Anticommutation bounds for the XY model on a polyhedron of 1 triangle, 6 quadrilaterals and 3 pentagons

With Pauli matrices X, Y, Z on 13 sites, H is the sum of
2XᵢXⱼ − YᵢYⱼ on i–j = 1–2, 1–7, 1–8, 2–3, 2–5, 3–4, 3–9, 3–13, 4–5, 4–12, 5–6, 5–11, 6–7, 6–10, 7–8, 8–9, 9–10, 10–11, 10–13, 11–12, 12–13
Bound its lowest eigenvalue E₀.

Bounds, including those on the stars' eigenvalues, are rounded outwards (lower ones down, upper ones up). Percentages come from the printed bounds.

The 42 terms alone give E₀ ≥ −21×2 − 21×1 = −63. If strings P anticommute in pairs, (Σ cP)² = Σ c². Split H into such groups, and add up their minima:
  2X₁X₂ − Y₂Y₅ ≥ −√5
  −Y₁Y₂ + 2X₁X₈ ≥ −√5
  2X₁X₇ − Y₆Y₇ ≥ −√5
  −Y₁Y₇ + 2X₇X₈ ≥ −√5
  −Y₁Y₈ + 2X₈X₉ ≥ −√5
  2X₂X₃ − Y₃Y₁₃ ≥ −√5
  −Y₂Y₃ + 2X₂X₅ ≥ −√5
  2X₃X₄ − Y₃Y₉ ≥ −√5
  −Y₃Y₄ + 2X₄X₁₂ ≥ −√5
  2X₃X₉ − Y₈Y₉ ≥ −√5
  2X₃X₁₃ − Y₁₂Y₁₃ ≥ −√5
  2X₄X₅ − Y₅Y₁₁ ≥ −√5
  −Y₄Y₅ + 2X₅X₆ ≥ −√5
  −Y₄Y₁₂ + 2X₁₁X₁₂ ≥ −√5
  −Y₅Y₆ + 2X₅X₁₁ ≥ −√5
  2X₆X₇ − Y₇Y₈ ≥ −√5
  2X₆X₁₀ − Y₁₀Y₁₃ ≥ −√5
  −Y₆Y₁₀ + 2X₁₀X₁₃ ≥ −√5
  2X₉X₁₀ − Y₁₀Y₁₁ ≥ −√5
  −Y₉Y₁₀ + 2X₁₀X₁₁ ≥ −√5
  −Y₁₁Y₁₂ + 2X₁₂X₁₃ ≥ −√5
So E₀ ≥ −21×√5 ≥ −46.958.

Or split H into stars, each with half of each of one site's bonds. Their lowest eigenvalues are at least −3.233 for {1,2,4,6,7,8,9,11,12,13} and −4.175 for {3,5,10}, so E₀ ≥ −44.855.

From above, take a stabilizer state with Y₁Y₇ = +1 and X₁X₇ = X₂X₃ = X₂X₅ = X₃X₄ = X₃X₉ = X₃X₁₃ = X₄X₁₂ = X₅X₆ = X₅X₁₁ = X₆X₁₀ = X₈X₉ = −1. Then X₄X₅ = X₂X₃·X₂X₅·X₃X₄ = −1, X₉X₁₀ = X₂X₃·X₂X₅·X₃X₉·X₅X₆·X₆X₁₀ = −1, X₁₀X₁₁ = X₅X₆·X₅X₁₁·X₆X₁₀ = −1, X₁₀X₁₃ = X₂X₃·X₂X₅·X₃X₁₃·X₅X₆·X₆X₁₀ = −1, X₁₁X₁₂ = X₂X₃·X₂X₅·X₃X₄·X₄X₁₂·X₅X₁₁ = −1 and X₁₂X₁₃ = X₃X₄·X₃X₁₃·X₄X₁₂ = −1. The other 24 terms average 0, as each anticommutes with one of these (X₁X₂ with Y₁Y₇, Y₁Y₂ with X₁X₇, X₁X₈ with Y₁Y₇, Y₁Y₈ with X₁X₇, Y₂Y₃ with X₂X₅, Y₂Y₅ with X₂X₃, Y₃Y₄ with X₂X₃, Y₃Y₉ with X₂X₃, …). So E₀ ≤ −17×2 − 1 = −35.

A Lanczos vector on 8192 states certifies E₀ ≤ −37.40025. Relative to that upper bound, the groups are 26% off, the stars 20% and the stabilizer state 6.4%. A moment bound minimizes ⟨H⟩ requiring only ⟨O†O⟩ ≥ 0, for O in the span of 1 and:
  the 39 single Paulis (60 moments after symmetry): E₀ ≥ −56.285, 50% off
  the 42 terms, knowing only which anticommute (Lovász): E₀ ≥ −46.958, 26% off
  the terms, with their true products (148 moments): E₀ ≥ −43.386, 16% off
  + all strings on a site or bond (648 moments, 0.3 s): E₀ ≥ −38.144, 2.0% off
  + products of touching terms (1711 moments, 4 s): E₀ ≥ −37.479, 0.21% off

Uncertified means of each type of term:
term | Lovász | last relaxation | a ground state
XX | −0.894 | −0.766 | −0.772
YY | 0.447 | 0.252 | 0.237